Raising a lower bound a few Pauli strings at a time: one Ar–Ar σ bond and four lone pairs of Ar₂²⁺ at 2.00 Å

Ar₂²⁺, with its nuclei 2.00 Å apart along z. We keep 10 electrons in 10 localized RHF/cc-pVDZ orbitals, and freeze the other 24. Filled in the mean field: 1 = σ(Ar1–Ar2), 2 = px(Ar1), 3 = py(Ar1), 4 = px(Ar2), 5 = py(Ar2). Empty: 6 = σ*(Ar1–Ar2), 7 = outer δ(Ar1–Ar2), 8 = outer δ′(Ar1–Ar2), 9 = outer πx(Ar1–Ar2), 10 = outer πy(Ar1–Ar2). Outer orbitals lie beyond the valence shells.

We keep only the states in which each of the orbital pairs (1, 6), (2, 9), (3, 10), (4, 7) and (5, 8) holds one up and one down electron. Each electron is then a qubit, which is 0 in the first orbital of its pair and 1 in the second. Qubits 1, 2, 3, 4 and 5 are the pairs' up electrons, and 6, 7, 8, 9 and 10 their down electrons. Leaving out states can only raise the energy, so a lower bound for these qubits is not one for the whole active space. In Pauli strings, with rounded coefficients in millihartree and without its constant or any very small terms, H is defined as the average of this sum and its image under the exchange of qubits 1 ↔ 6, 2 ↔ 7, 3 ↔ 8, 4 ↔ 9 and 5 ↔ 10:
−459 Z1 − 85 X2 − 1119 Z2 − 85 X3 − 1119 Z3 − 1217 Z4 − 1251 Z5 − 63 X1X2 + 120 X1Z2 + 7 Y1Y2 + 13 Z1X2 + 8 Z1Z2 − 63 X1X3 + 120 X1Z3 + 7 Y1Y3 + 13 Z1X3 + 8 Z1Z3 − 120 X1Z4 − 120 X1Z5 + 154 X1X6 + 12 Z1Z6 − 53 X1X7 + 139 X1Z7 + 25 Z1X7 − 53 X1X8 + 139 X1Z8 + 25 Z1X8 − 139 X1Z9 + 61 X2X3 − 30 X2Z3 − 6 Y2Y3 − 30 Z2X3 + 70 Z2Z3 + 31 X2Z4 − 49 Z2Z4 + 31 X2Z5 − 60 Z2Z5 + 57 X2X7 − 35 X2Z7 + 56 Z2Z7 + 82 X2X8 − 32 X2Z8 − 32 Z2X8 + 88 Z2Z8 + 42 X2Z9 − 94 Z2Z9 + 33 X3Z4 − 60 Z3Z4 + 30 X3Z5 − 49 Z3Z5 + 57 X3X8 − 35 X3Z8 + 56 Z3Z8 + 39 X3Z9 − 82 Z3Z9 + 8 Z4Z5 + 53 X4X9 + 56 Z4Z9 − 139 X1Z10 + 39 X2Z10 − 82 Z2Z10 + 42 X3Z10 − 95 Z3Z10 + 77 Z4Z10 + 53 X5X10 + 56 Z5Z10

E₀ is the lowest eigenvalue of this H. Its energy is linear in the moments, the expectation values of Pauli strings. As H is real, we can take the state to be real, so that strings with an odd number of Y's have moment zero. We also average the state over the exchange, so that a string and its image have the same moment. Minimizing ⟨H⟩ over all values of the moments that meet a chosen set of necessary conditions is a semidefinite program, and gives a lower bound (the moment or sum-of-squares hierarchy, or bootstrap).

The conditions that we impose are:
- Box bounds: every moment is within ±1.
- The square O†O has ⟨O†O⟩ ≥ 0 for every real combination O of the operators in a chosen basis, so that their moment matrix ⟨A†B⟩ is positive semidefinite. The basis can hold 1 and any string on one or two qubits, times i if it has an odd number of Y's. Products follow from X² = Y² = Z² = 1, XY = iZ, YZ = iX and ZX = iY. A moment enters the program when it first appears in H or in a condition, so a larger basis can bring new unknowns. So we test a candidate on the known part of its matrix, leaving out the operators whose products with it are new moments.

This H is small enough to diagonalize, so we do that first. To make a trial state, we take the main kets of the exact lowest state, and optimize and round their amplitudes. This trial state, which we don't normalize, gives an upper bound. Its kets give the qubits in order, with Z = 1 on 0 and Z = −1 on 1.
ψ = 500|0000000000⟩ − 83|1000010000⟩ − 11|0100001000⟩ − 11|0010000100⟩ − 9|0001000010⟩ − 9|0000100001⟩ + 8|1100000000⟩ + 8|1010000000⟩ − 8|0010001000⟩ + 8|0000011000⟩ − 8|0100000100⟩ + 8|0000010100⟩ − 6|0110000000⟩ − 6|0000001100⟩ + 5|0100010000⟩ + 5|0010010000⟩ + 5|1000001000⟩ + 5|1000000100⟩ + 2|0100000000⟩ + 2|0010000000⟩ + 2|0000001000⟩ + 2|1100011000⟩ + 2|1010011000⟩ + 2|0000000100⟩ + 2|1100010100⟩ + 2|1010010100⟩ + 2|1001010010⟩ + 2|1000110001⟩ + |1110010000⟩ − |1010000100⟩ − |0010010100⟩ + |1000011100⟩
Its energy is U ≈ −5276.413, and its correlation energy, counted from its first ket, is 35. By the gap we mean U minus the lower bound, and by a gain or loss a rise or fall of the lower bound. We also use E₀ to judge our progress and decide when to stop.

We start with these operators in the basis:
Basis: 1, X1, iY1, Z1, X2, iY2, Z2, X3, iY3, Z3, X4, iY4, Z4, X5, iY5, Z5, X6, iY6, Z6, X7, iY7, Z7, X8, iY8, Z8, X9, iY9, Z9, X10, iY10, Z10
The bound is then −5282.12.

At each step we look for single operators or small groups that would rule out the current minimizer, and shortlist them, mainly by cheap estimates that use ψ. We try each candidate by solving again, and keep the one that raises the bound most per operator. Those that we show or work through are picked afterwards: the winner, and a sample that favours large gains and violations. Choices are made before rounding, and ties or very near ties are broken arbitrarily. Gains, losses and computed bounds follow from the rounded gaps, so a very small gain or loss shows as zero. Moments, matrix entries, weights and other diagnostics are each rounded from unrounded values, so they can disagree in the last digits, or show as zero when small. Numbers are computed in floating point unless they are called proved. Proved bounds are rounded outwards, and the windows between them come from the printed numbers, as do percentages. By the minimizer we mean the optimal moments, taken near their analytic centre if they aren't unique.

In tables, O combines the new operators, and perhaps some already in the basis, so that its square has a negative average at the minimizer.

Steps 1 to 11, showing only what we keep:
step | gap | add | O | ⟨O†O⟩ | in ψ | gain
1 | 5.71 | iY1Z6 | iY1 + 0.6 X1 − 0.6 iY1Z6 + 0.4 X6 | −0.17 | 0.020 | 3.06
2 | 2.654 | iY2Z8 | iY2 + 0.55 X2 − 0.46 iY2Z8 + 0.04 X8 + 0.03 X7 | −0.0022 | 0.0016 | 0.389
3 | 2.265 | iX4Y9 | Z4 − Z5 + Z9 − Z10 + 0.1 iX4Y9 | −0.010 | 0.0061 | 0.447
4 | 1.818 | iX5Y10 | Z3 − Z5 + Z8 − Z10 − 0.1 iX5Y10 | −0.0083 | 0.015 | 0.312
5 | 1.506 | iY2Z7 | iY2 + 0.5 X2 − 0.5 iY2Z7 + 0.05 X7 | −0.0026 | 0.0016 | 0.262
6 | 1.244 | iZ3Y8 | iY8 + 0.5 X8 − 0.5 iZ3Y8 + 0.05 X3 | −0.0027 | 0.0016 | 0.299
7 | 0.945 | iY1X6 | Z6 + 0.65 Z8 + 0.6 Z7 + 0.3 iY1X6 − 2.2 | −0.017 | 0.010 | 0.088
8 | 0.857 | iY2Z3 | iY2Z7 − 0.85 iY2Z3 + 0.8 X2 − 0.7 iY8 + 0.7 iZ3Y8 + 0.65 iY2Z8 | −0.0044 | 0.0071 | 0.055
9 | 0.802 | Y6Y7 | Z1 − Z6 − Z7 + 0.6 Z2 + 0.4 Z3 + 0.07 Y6Y7 | −0.0014 | 0.0087 | 0.075
10 | 0.727 | iZ4Y6 | iY6 − 0.97 iZ4Y6 + 0.9 X7 + 0.9 iY7 + 0.04 X2 | −0.0022 | 0.0029 | 0.049
11 | 0.678 | X3X6, iY3X6 | (no short one found with round coefficients and a sizeable violation) | – | – | 0.099

The dual solution is a certificate: it writes ⟨H⟩ as the bound plus nonnegative terms, such as weighted squares. A term's slack is its value in ψ, so the slacks add up to the gap and show where the bound, or ψ, falls short. In a tight certificate, an operator's square can therefore have a large weight only if the operator nearly annihilates ψ. A certificate's split into squares isn't unique, so squares that we quote in different places can come from different splits. If a square averages to −v at the minimizer, forcing it up to zero should raise the bound by about kv²/2, where k is its stiffness. A new operator often gains more than that, since it allows other squares too. One extra solve gives the stiffness of every square: 1/k = gᵀ(∇²Φ)⁻¹g, where g is the gradient of that average with respect to the independent moments, and Φ = −μ Σ log det is the interior-point solver's barrier, summed over the blocks and scalar inequalities, at the central path's point with μ = gap/200.

Step 12. The gap is 0.579. We try 29 candidates, and show 6.
The minimizer has ⟨X1X6⟩ = −0.32075, ⟨Y1Y6⟩ = 0.32386 and ⟨Z1Z6⟩ = 0.99724. For O = X1 − X6 + iY1Z6 − iZ1Y6,
⟨O†O⟩ = 4 − 4⟨X1X6⟩ − 4⟨Z1Z6⟩ − 4⟨Y1Y6⟩ = 4.00000 + 1.28300 − 3.98896 − 1.29544 = −0.00140, against 0.0011 in ψ.
Adding iZ1Y6 would bring in 7 new moments, and give the enlarged matrix the lowest eigenvalue −0.00083, whose eigenvector's square has stiffness 110000, which suggests a gain of 0.038. It gains 0.039.
Gains from other candidates: iY1X5 → 0.019; Z3Z6 → 0.007; X3X7 and Z3Z7 → 0.006; X4X9 → 0.006; iY6X7 → 0.010.
We keep iZ1Y6. The new certificate has iZ1Y6 in the square of X1 + 0.7 iY1 − 0.36 iZ1Y6 − 0.35 Z10 + …, with weight 111.

Step 13. The gap is 0.540. We try 29 candidates, and show 10.
Terms with most slack, taking at most one from each block: the square of X1 + 0.89 X6 − 0.77 Z10 + 0.86 + … with weight 108 has 0.31.
The minimizer has ⟨Y1Y5X10⟩ = −0.0167 (0.000 in ψ; coefficient 0 in ⟨H⟩), ⟨Z5⟩ = 0.99923 and ⟨X5X10⟩ = −0.0386. For O = X10 + iY10 + 0.04 X5 + 0.02 iX5Y6,
⟨O†O⟩ = 2.002 − 2⟨Z5⟩ + 0.08⟨X5X10⟩ + 0.04⟨Y1Y5X10⟩ = 2.00200 − 1.99846 − 0.00309 − 0.00067 = −0.00022, against 0.00042 in ψ.
Adding iX5Y6 would bring in 12 new moments, and give eigenvalue −0.00012 and stiffness 1300000, so we expect 0.009. It gains 0.016.
Other candidates:
add | lowest eigenvector of the enlarged matrix | eigenvalue −v | eigenvector's square in ψ | k | kv²/2 | gain
iY1X5 | 0.7 X10 + 0.7 iY10 + 0.1 X5 + 0.012 iY1X5 + … | −0.00012 | 0.00014 | 1300000 | 0.009 | 0.016
Y1Y5 | 0.7 X10 + 0.7 iY10 + 0.1 X5 + 0.012 Y1Y5 + … | −0.00012 | 0.00014 | 1300000 | 0.009 | 0.016
iX3Y6 | 0.5 Z3 + 0.3 Z1 − 0.1 iX3Y6 − 0.3 + … | −0.00094 | 0.0014 | 20000 | 0.009 | 0.041
X4X9 | 0.6 X4X9 + 0.6 iX4Y9 − 0.4 iY2Z3 + 0.3 iZ4Y6 + … | −0.0026 | 0.00086 | 390 | 0.001 | 0.007
Y5Y6 | 0.7 X10 + 0.7 iY10 + 0.1 X5 + 0.012 Y5Y6 + … | −0.00012 | 0.00015 | 1300000 | 0.009 | 0.016
iY6X7 | 0.6 X2 + 0.5 iY6X7 − 0.5 Y6Y7 + 0.3 iY2 + … | −0.0073 | 0.00094 | 13 | <0.001 | 0.006
iY6X8 | 0.5 Z6 + 0.4 Z8 − 0.03 iY6X8 − 0.5 + … | −0.00068 | 0.00080 | 41000 | 0.009 | 0.048
Z6Z8 | 0.5 Z6 − 0.5 Z6Z8 + 0.5 Z8 − 0.5 + … | −0.0022 | 0.00078 | 7600 | 0.018 | 0.010
iY6X10 | 0.7 X5 + 0.7 iY5 + 0.1 X10 + 0.012 iY6X10 + … | −0.00012 | 0.00014 | 1300000 | 0.009 | 0.016
We keep iY6X8.

Step 14. The gap is 0.492. We try 29 candidates, and show 9.
The minimizer has ⟨Y1Y2⟩ = −0.03797 (−0.0356 in ψ; coefficient 7 in ⟨H⟩, counting every term with this moment), ⟨Z2⟩ = 0.99717, ⟨Z5⟩ = 0.99923 and ⟨Y1Y2Z10⟩ = −0.03505. For O = iY6 − 0.98 iZ5Y6 + 0.62 X7 + 0.62 iY7,
⟨O†O⟩ = 2.7292 − 1.96⟨Z5⟩ + 1.24⟨Y1Y2⟩ − 1.2152⟨Y1Y2Z10⟩ − 0.7688⟨Z2⟩ = 2.72920 − 1.95849 − 0.04708 + 0.04259 − 0.76662 = −0.00040, against 0.0027 in ψ.
Adding iZ5Y6 would bring in 13 new moments, and give eigenvalue −0.0013 and stiffness 3200, so we expect 0.003. It gains 0.041.
Gains from other candidates: Y1Y5 → 0.016; X1X6 → 0.004; Y1Y7 and Z1Z7 → 0.006; X2X3 and Z2Z3 → 0.004; Z3Z6 → 0.006; iX5Y6 → 0.016; iY6X7 → 0.004; Y6Y8 → 0.006.
We keep iZ5Y6. The new certificate has iZ5Y6 in the square of Z10 + 0.32 Z4 − 0.11 iZ5Y6 − 1.1 + …, with weight 411.

Step 15. The gap is 0.451. We try 50 candidates, and show 10.
The minimizer has ⟨Y1X4Y9⟩ = −0.0064 (0.000 in ψ; coefficient 0 in ⟨H⟩), ⟨Z4⟩ = 0.9992, ⟨Z4Z9⟩ = 1 and ⟨Y1Y4X9⟩ = −0.0038. For O = iX4Y9 − iY4X9 − 0.8 iY6 + 0.8 iZ4Y6,
⟨O†O⟩ = 3.28 − 2⟨Z4Z9⟩ − 1.6⟨Y1Y4X9⟩ + 1.6⟨Y1X4Y9⟩ − 1.28⟨Z4⟩ = 3.2800 − 2.0000 + 0.0061 − 0.0102 − 1.2790 = −0.0031, against 0.00084 in ψ.
Adding iY4X9 would bring in 9 new moments, and give eigenvalue −0.0021 and stiffness 1200, so we expect 0.003. It gains 0.005.
Other candidates:
add | eigenvector | −v | in ψ | k | kv²/2 | gain
Z1X6 | 0.5 Z1X6 + 0.4 iZ1Y6 − 0.4 X3 − 0.3 iY3 + … | −0.0015 | 0.00041 | 2500 | 0.003 | 0.004
iY1Z8 | 0.7 iY1 + 0.5 X1 − 0.2 iY1Z8 − 0.2 Z6 + … | −0.00028 | 0.00038 | 62000 | 0.002 | 0.005
X3X8, iX3Y8 | 0.6 iX3Y8 + 0.6 X3X8 + 0.4 Z3 + 0.3 X1 + … | −0.0010 | 0.00081 | 700 | <0.001 | 0.038
X4X9 | 0.6 iX4Y9 + 0.6 X4X9 + 0.3 iZ4Y6 + 0.2 iY2 + … | −0.0047 | 0.0023 | 380 | 0.004 | 0.011
Y4Y9 | 0.6 iX4Y9 − 0.6 Y4Y9 + 0.2 iY2 + 0.2 iZ3Y8 + … | −0.0041 | 0.0023 | 420 | 0.004 | 0.011
iZ5Y7, iY7Z10 | 0.6 iY7Z10 − 0.5 iZ5Y7 − 0.4 X6 − 0.4 iY6 + … | −0.00044 | 0.00024 | 3500 | <0.001 | 0.003
X5X10 | 0.6 iX5Y10 + 0.6 X5X10 − 0.3 iY2Z3 + 0.3 iZ5Y6 + … | −0.0045 | 0.0022 | 290 | 0.003 | 0.010
Y5Y10 | 0.6 iX5Y10 − 0.6 Y5Y10 − 0.4 iY2Z3 − 0.2 iY1Z6 + … | −0.0039 | 0.0022 | 320 | 0.002 | 0.010
Y6Y8 | 0.5 iY6X8 − 0.5 Y6Y8 + 0.3 iY2Z7 − 0.3 iY2 + … | −0.0083 | 0.0032 | 17 | 0.001 | 0.010
We keep X3X8 and iX3Y8. To see why X3X8 and iX3Y8 go together, note that X3X8|0000000000⟩ = −iX3Y8|0000000000⟩. So this ket of ψ is annihilated by X3X8 + iX3Y8. Its square averages to 0.005 in ψ, against 1.0 for X3X8 alone. The new certificate has X3X8 in the square of X8 + 0.99 iY8 − 0.95 iX3Y8 − 0.91 X3X8 + …, with weight 15.

Step 16. The gap is 0.413. We try 29 candidates, and show 7.
add | eigenvector | −v | in ψ | k | kv²/2 | gain
Z1X6 | 0.6 Z1X6 + 0.4 iZ1Y6 − 0.4 X3 − 0.3 iY3 + … | −0.0014 | 0.00034 | 3500 | 0.003 | 0.004
Z1X8, iZ1Y8 | 0.5 Z1X8 + 0.5 iZ1Y8 − 0.4 X8 − 0.4 iY8 + … | −0.0010 | 0.00021 | 13000 | 0.007 | 0.011
iY2X7 | 0.6 X1 + 0.5 iY1 + 0.4 Z7 + 0.03 iY2X7 + … | −0.00036 | 0.00062 | 66000 | 0.004 | 0.016
Y3Y8 | 0.5 iX3Y8 − 0.4 Z8 − 0.4 Y3Y8 + 0.4 + … | −0.00020 | 0.000093 | 240000 | 0.005 | 0.008
X4X9 | 0.6 iX4Y9 + 0.6 X4X9 + 0.3 iY2Z8 + 0.3 iZ4Y6 + … | −0.0047 | 0.0021 | 260 | 0.003 | 0.010
iY6X7 | 0.6 X2 − 0.5 iY6X7 + 0.5 Y6Y7 + 0.4 iY2 + … | −0.0034 | 0.00066 | 13 | <0.001 | 0.001
Y6Y8 | 0.6 iY6X8 − 0.5 Y6Y8 + 0.5 iY2Z7 − 0.3 iY2 + … | −0.0094 | 0.0030 | 14 | 0.001 | 0.011
We keep iY2X7.

Step 17. The gap is 0.397. We try 29 candidates, and show 6.
add | eigenvector | −v | in ψ | k | kv²/2 | gain
iY1X2, Y1Y2 | 0.5 iY7 + 0.5 X7 − 0.5 iY1X2 + 0.5 Y1Y2 + … | −0.0041 | 0.00053 | 440 | 0.004 | 0.020
iY1X2, Y1Y2, iY7Z9 | 0.5 X7 + 0.5 iY7Z9 − 0.5 iY1X2 + 0.5 Y1Y2 + … | −0.0085 | 0.0011 | 89 | 0.003 | 0.020
X1X6 | 0.6 iY1X6 + 0.5 X1X6 − 0.4 iY2 + 0.3 iY2Z7 + … | −0.0025 | 0.0016 | 1000 | 0.003 | 0.005
X2X7 | 0.5 iZ1Y6 + 0.5 iY2X7 + 0.5 X2X7 − 0.3 iZ4Y6 + … | −0.021 | 0.0035 | 140 | 0.031 | 0.046
Y2Y7 | 0.5 iZ1Y6 + 0.5 iY2X7 − 0.5 Y2Y7 − 0.3 iZ4Y6 + … | −0.021 | 0.0036 | 140 | 0.031 | 0.047
iY6X7 | 0.6 X2 − 0.5 iY6X7 + 0.5 Y6Y7 + 0.4 iY2 + … | −0.0048 | 0.00068 | 320 | 0.004 | 0.006
We keep Y2Y7. Note that Y2Y7|0000000000⟩ = iY2X7|0000000000⟩. So this ket of ψ is annihilated by Y2Y7 − iY2X7. Its square averages to 0.005 in ψ, against 1.0 for Y2Y7 alone. The new certificate has Y2Y7 in the square of Y2Y7 − 0.96 iY2X7 + 0.91 iY7 − 1.04 + …, with weight 10.

Step 18. The gap is 0.350. We try 30 candidates, and show 6.
add | eigenvector | −v | in ψ | k | kv²/2 | gain
X1X8, X6X8 | 0.5 X6X8 + 0.5 iY6X8 − 0.5 iY2 + 0.4 iY2Z7 + … | −0.0066 | 0.0026 | 24 | 0.001 | 0.030
iY2X6 | 0.5 X3X6 + 0.5 iY3X6 + 0.3 Z6 − 0.03 iY2X6 + … | −0.00059 | 0.00068 | 20000 | 0.003 | 0.026
Y2Y6 | 0.6 Z6 − 0.4 Y2Y7 + 0.4 iY2X7 − 0.022 Y2Y6 + … | −0.00030 | 0.00052 | 48000 | 0.002 | 0.030
Y4Y9 | 0.6 iX4Y9 − 0.6 Y4Y9 + 0.3 iY2Z8 − 0.3 iY2Z3 + … | −0.0042 | 0.0023 | 230 | 0.002 | 0.010
Z6Z7 | 0.5 Z7 + 0.5 Z6 − 0.5 Z6Z7 − 0.5 + … | −0.00037 | 0.00017 | 26000 | 0.002 | 0.002
Y6Y8 | 0.5 iY6X8 − 0.5 Y6Y8 + 0.4 iY2Z7 − 0.3 iY2 + … | −0.0089 | 0.0030 | 18 | 0.001 | 0.011
We keep Y2Y6.

Step 19. The gap is 0.320. We try 30 candidates, and show 10.
Terms with most slack: the square of X6 + 0.81 X1 − 0.78 Z5 + 0.76 iY6 + … with weight 109 has 0.17.
add | eigenvector | −v | in ψ | k | kv²/2 | gain
iY2X8 | 0.5 X6 + 0.5 iY6 + 0.4 Z8 + 0.023 iY2X8 + … | −0.00022 | 0.00048 | 60000 | 0.001 | 0.008
Y3Y8 | 0.4 iX3Y8 − 0.4 Z8 − 0.4 Y3Y8 + 0.4 + … | −0.00028 | 0.00012 | 280000 | 0.011 | 0.015
iY2X8, iY7X8 | 0.5 Z8 + 0.4 X6 + 0.4 iY6 − 0.3 + … | −0.00034 | 0.00039 | 290000 | 0.017 | 0.030
Z3Z6 | 0.5 Z6 − 0.5 Z3Z6 + 0.5 Z3 − 0.5 + … | −0.00032 | 0.00018 | 25000 | 0.001 | 0.001
X4X9 | 0.6 iX4Y9 + 0.6 X4X9 − 0.3 iY8 + 0.3 iZ3Y8 + … | −0.0040 | 0.0018 | 470 | 0.004 | 0.010
X5X10 | 0.6 iX5Y10 + 0.6 X5X10 − 0.3 iY2Z3 + 0.3 iY2Z8 + … | −0.0044 | 0.0023 | 230 | 0.002 | 0.010
iY5X10 | 0.5 iY5X10 − 0.5 iX5Y10 + 0.5 iY6 − 0.4 iY1 + … | −0.0017 | 0.00006 | 1300 | 0.002 | 0.003
Y5Y10 | 0.6 iX5Y10 − 0.6 Y5Y10 − 0.4 iY2Z3 + 0.3 iY2Z8 + … | −0.0040 | 0.0023 | 240 | 0.002 | 0.010
Y6Y8 | 0.6 iY6X8 − 0.6 Y6Y8 + 0.3 iY2Z3 − 0.3 iY2 + … | −0.0088 | 0.0027 | 31 | 0.001 | 0.013
iY7X8 | 0.5 X6 + 0.4 X1 + 0.4 iY6 + 0.012 iY7X8 + … | −0.000070 | 0.00056 | 160000 | <0.001 | 0.001
We keep Y3Y8. Note that Y3Y8|0000000000⟩ = −X3X8|0000000000⟩. So this ket of ψ is annihilated by Y3Y8 + X3X8. Its square averages to 0.006 in ψ, against 1.0 for Y3Y8 alone. The new certificate has Y3Y8 in the square of iY8 + 0.99 X8 − 0.97 iY3 − 0.48 Y3Y8 + …, with weight 58.

Step 20. The gap is 0.305. We try 29 candidates, and show 12.
(a) The minimizer has ⟨Y1X3Y4X9⟩ = 0.052 (0.00 in ψ; coefficient 0 in ⟨H⟩), ⟨Z4⟩ = 0.9993 and ⟨X4X9⟩ = −0.038. For O = X4X9 + iX4Y9 − 0.05 iY6X8 + 0.04 Z9,
⟨O†O⟩ = 2.0041 − 2⟨Z4⟩ − 0.1⟨Y1X3Y4X9⟩ + 0.08⟨X4X9⟩ = 2.0041 − 1.9986 − 0.0052 − 0.0030 = −0.0027, against 0.0026 in ψ.
Adding X4X9 would bring in 14 new moments, and give eigenvalue −0.0038 and stiffness 380, so we expect 0.003. It gains 0.012.
(b) The minimizer has ⟨Y1X3Y5X10⟩ = 0.053 (0.00 in ψ; coefficient 0 in ⟨H⟩) and ⟨Z5⟩ = 0.99929. For O = X5X10 + iX5Y10 − 0.05 iY6X8,
⟨O†O⟩ = 2.0025 − 2⟨Z5⟩ − 0.1⟨Y1X3Y5X10⟩ = 2.00250 − 1.99858 − 0.00530 = −0.00138, against 0.0039 in ψ.
Adding X5X10 would bring in 14 new moments, and give eigenvalue −0.0034 and stiffness 350, so we expect 0.002. It gains 0.012.
Gains from other candidates: Y1Y3 and Z1Z3 → 0.009; X1Z6 → 0.011; iY2Z6, iZ6Y7 and Z6X8 → 0.012; Y3Y6 → 0.012; X3Z7 and iY3Z7 → 0.009; Z4Z6 → 0.002; Y4Y9 → 0.012; Y5Y10 → 0.012; Y6Y8 → 0.011; Z6Z8 → 0.003.
We keep X4X9. Note that X4X9|0000000000⟩ = −iX4Y9|0000000000⟩. So this ket of ψ is annihilated by X4X9 + iX4Y9. Its square averages to 0.001 in ψ, against 1.0 for X4X9 alone. The new certificate has X4X9 in the square of X4X9 + iX4Y9 + 0.2 Z5 + 0.04 + …, with weight 93, and its cross terms with X4X9 supply 8.3 of the coefficient 53 of ⟨X4X9⟩ in ⟨H⟩.

Step 21. The gap is 0.293. We try 30 candidates, and show 6.
add | eigenvector | −v | in ψ | k | kv²/2 | gain
Y1Y6 | 0.5 Y1Y6 − 0.4 iY1X6 − 0.3 X3X6 − 0.3 iY3X6 + … | −0.0012 | 0.00068 | 3400 | 0.002 | 0.006
Z1X6 | 0.6 Z1X6 + 0.4 iZ1Y6 − 0.3 X3 − 0.3 iY3 + … | −0.0019 | 0.00035 | 3600 | 0.006 | 0.010
iX3Y6 | 0.4 X3X6 − 0.4 Z3 − 0.4 Z1 + 0.09 iX3Y6 + … | −0.00036 | 0.00062 | 31000 | 0.002 | 0.008
X5X10 | 0.6 iX5Y10 + 0.6 X5X10 + 0.2 iZ5Y6 − 0.2 iY2Z3 + … | −0.0033 | 0.0022 | 390 | 0.002 | 0.011
iX3Y7 | 0.5 Z7 + 0.4 X1 + 0.3 iY1 + 0.023 iX3Y7 + … | −0.00019 | 0.00044 | 280000 | 0.005 | 0.011
Y6Y8 | 0.5 Y6Y8 − 0.5 iY6X8 − 0.4 iY2Z3 + 0.4 iY2Z7 + … | −0.0070 | 0.0019 | 18 | <0.001 | 0.007
We keep X5X10. Note that X5X10|0000000000⟩ = −iX5Y10|0000000000⟩. So this ket of ψ is annihilated by X5X10 + iX5Y10. Its square averages to 0.001 in ψ, against 1.0 for X5X10 alone. The new certificate has X5X10 in the square of X5X10 + iX5Y10 + 0.29 Z4 − 0.29 Z9 + …, with weight 79.

Step 22. The gap is 0.282. We try 30 candidates, and show 8.
add | eigenvector | −v | in ψ | k | kv²/2 | gain
X1Z6 | 0.6 X1Z6 + 0.4 iY1Z6 − 0.4 X8 − 0.3 iY8 + … | −0.0018 | 0.00030 | 3900 | 0.006 | 0.011
Z1X6 | 0.6 Z1X6 + 0.4 iZ1Y6 − 0.3 X3 − 0.3 iY3 + … | −0.0019 | 0.00033 | 3700 | 0.007 | 0.011
Z3Z5 | 0.5 Z5 − 0.5 Z3 + 0.5 Z3Z5 − 0.5 + … | −0.000092 | 0.000023 | 1100000 | 0.005 | 0.006
iX3Y7 | 0.5 Z7 + 0.3 X1 + 0.3 iY1 + 0.024 iX3Y7 + … | −0.00021 | 0.00049 | 170000 | 0.004 | 0.014
Z3Z9 | 0.5 Z9 − 0.5 Z3 + 0.5 Z3Z9 − 0.5 + … | −0.00011 | 0.000026 | 1200000 | 0.007 | 0.007
Z4Z8 | 0.5 Z4 + 0.5 Z4Z8 − 0.5 Z8 − 0.5 + … | −0.00011 | 0.000027 | 1200000 | 0.007 | 0.007
Y6Y8 | 0.5 iY6X8 − 0.5 Y6Y8 − 0.5 iY2Z7 + 0.4 iY2Z3 + … | −0.0064 | 0.0010 | 16 | <0.001 | 0.003
iY6Z9 | 0.6 iY6Z9 − 0.5 X7 − 0.5 iY7 − 0.4 iZ4Y6 + … | −0.00090 | 0.000091 | 3600 | 0.001 | 0.003
We keep iX3Y7.

Step 23. The gap is 0.268. We try 30 candidates, and show 9.
add | eigenvector | −v | in ψ | k | kv²/2 | gain
Z1X6 | 0.6 Z1X6 − 0.4 X3 − 0.4 iY3 + 0.4 iZ1Y6 + … | −0.0013 | 0.00022 | 8200 | 0.007 | 0.012
iY2X3 | 0.5 X3X8 − 0.3 Z7 − 0.3 iY2X7 − 0.03 iY2X3 + … | −0.00030 | 0.00030 | 160000 | 0.007 | 0.020
X3X7 | 0.5 iZ1Y6 + 0.5 iX3Y7 + 0.5 X3X7 + 0.2 iY1Z6 + … | −0.018 | 0.0020 | 160 | 0.026 | 0.023
Y3Y7 | 0.5 iZ1Y6 + 0.5 iX3Y7 − 0.5 Y3Y7 + 0.2 iY1Z6 + … | −0.018 | 0.0022 | 160 | 0.026 | 0.025
Z3Z7 | 0.5 Z3Z7 − 0.5 Z7 + 0.3 X3X8 − 0.3 Z3 + … | −0.00075 | 0.00047 | 56000 | 0.016 | 0.021
X3Z8 | 0.6 X3Z8 − 0.5 Y2Y7 + 0.5 iY2X7 − 0.3 X3 + … | −0.0051 | 0.0012 | 51 | 0.001 | 0.002
Z3Z9 | 0.5 Z9 − 0.5 Z3 + 0.5 Z3Z9 − 0.5 + … | −0.000085 | 0.000029 | 1500000 | 0.005 | 0.006
Z3X10, iZ3Y10 | 0.5 X10 + 0.5 iY10 + 0.5 Z3X10 + 0.5 iZ3Y10 + … | −0.000065 | 0.0000092 | 1800000 | 0.004 | 0.004
iY7X8 | 0.7 Z7 − 0.3 Y3Y8 + 0.3 X1 + 0.03 iY7X8 + … | −0.00038 | 0.00030 | 180000 | 0.013 | 0.028
We keep iY7X8.

With 25 operators added, the bound is −5276.653 and the gap is 0.240. We stop here, because little is left to gain in this way.

To see which of the first 18 choices still matter, we take each out of the final basis in turn:
operators | gain when added | loss if removed now
iY1Z6 | 3.06 | 0.024
iY2Z8 | 0.389 | 0.070
iX4Y9 | 0.447 | 0.120
iX5Y10 | 0.312 | 0.117
iY2Z7 | 0.262 | 0.054
iZ3Y8 | 0.299 | 0.012
iY1X6 | 0.088 | 0.158
iY2Z3 | 0.055 | 0.033
Y6Y7 | 0.075 | 0.116
iZ4Y6 | 0.049 | 0.019
X3X6, iY3X6 | 0.099 | 0.114
iZ1Y6 | 0.039 | 0.002
iY6X8 | 0.048 | 0.068
iZ5Y6 | 0.041 | 0.017
X3X8, iX3Y8 | 0.038 | 0.061
iY2X7 | 0.016 | 0.085
Y2Y7 | 0.047 | 0.018
Y2Y6 | 0.030 | 0.046

The sum-of-squares certificate for the conditions that we chose, rounded to rational numbers and verified in exact arithmetic, proves E₀ ≥ −5276.653. These are some of its main squares:
weight | operator | slack
528 | iY2 + 0.9 X2 − 0.11 X1 − 0.14 + … | 0.046
466 | iY8 + 0.96 X8 − 0.15 Z3 − 0.14 X1 + … | 0.040
249 | Z10 + 0.12 iX5Y10 + 0.12 iY6 − 1.11 + … | 0.010
238 | iX4Y9 + X4X9 + 0.14 Z9 − 0.18 + … | 0.010
214 | Z9 + 0.12 Z4 − 0.11 X5X10 − 1.05 + … | 0.009
206 | X5X10 + iX5Y10 + 0.11 Z4 − 0.05 Z5 + … | 0.007

With the trial state, we have proved −5276.653 ≤ E₀ ≤ −5276.412, a window of 0.241, or 0.69% of ψ's correlation energy. Our earlier diagonalization gave E₀ ≈ −5276.560, so the lower bound is off by 0.093 and the upper by 0.148.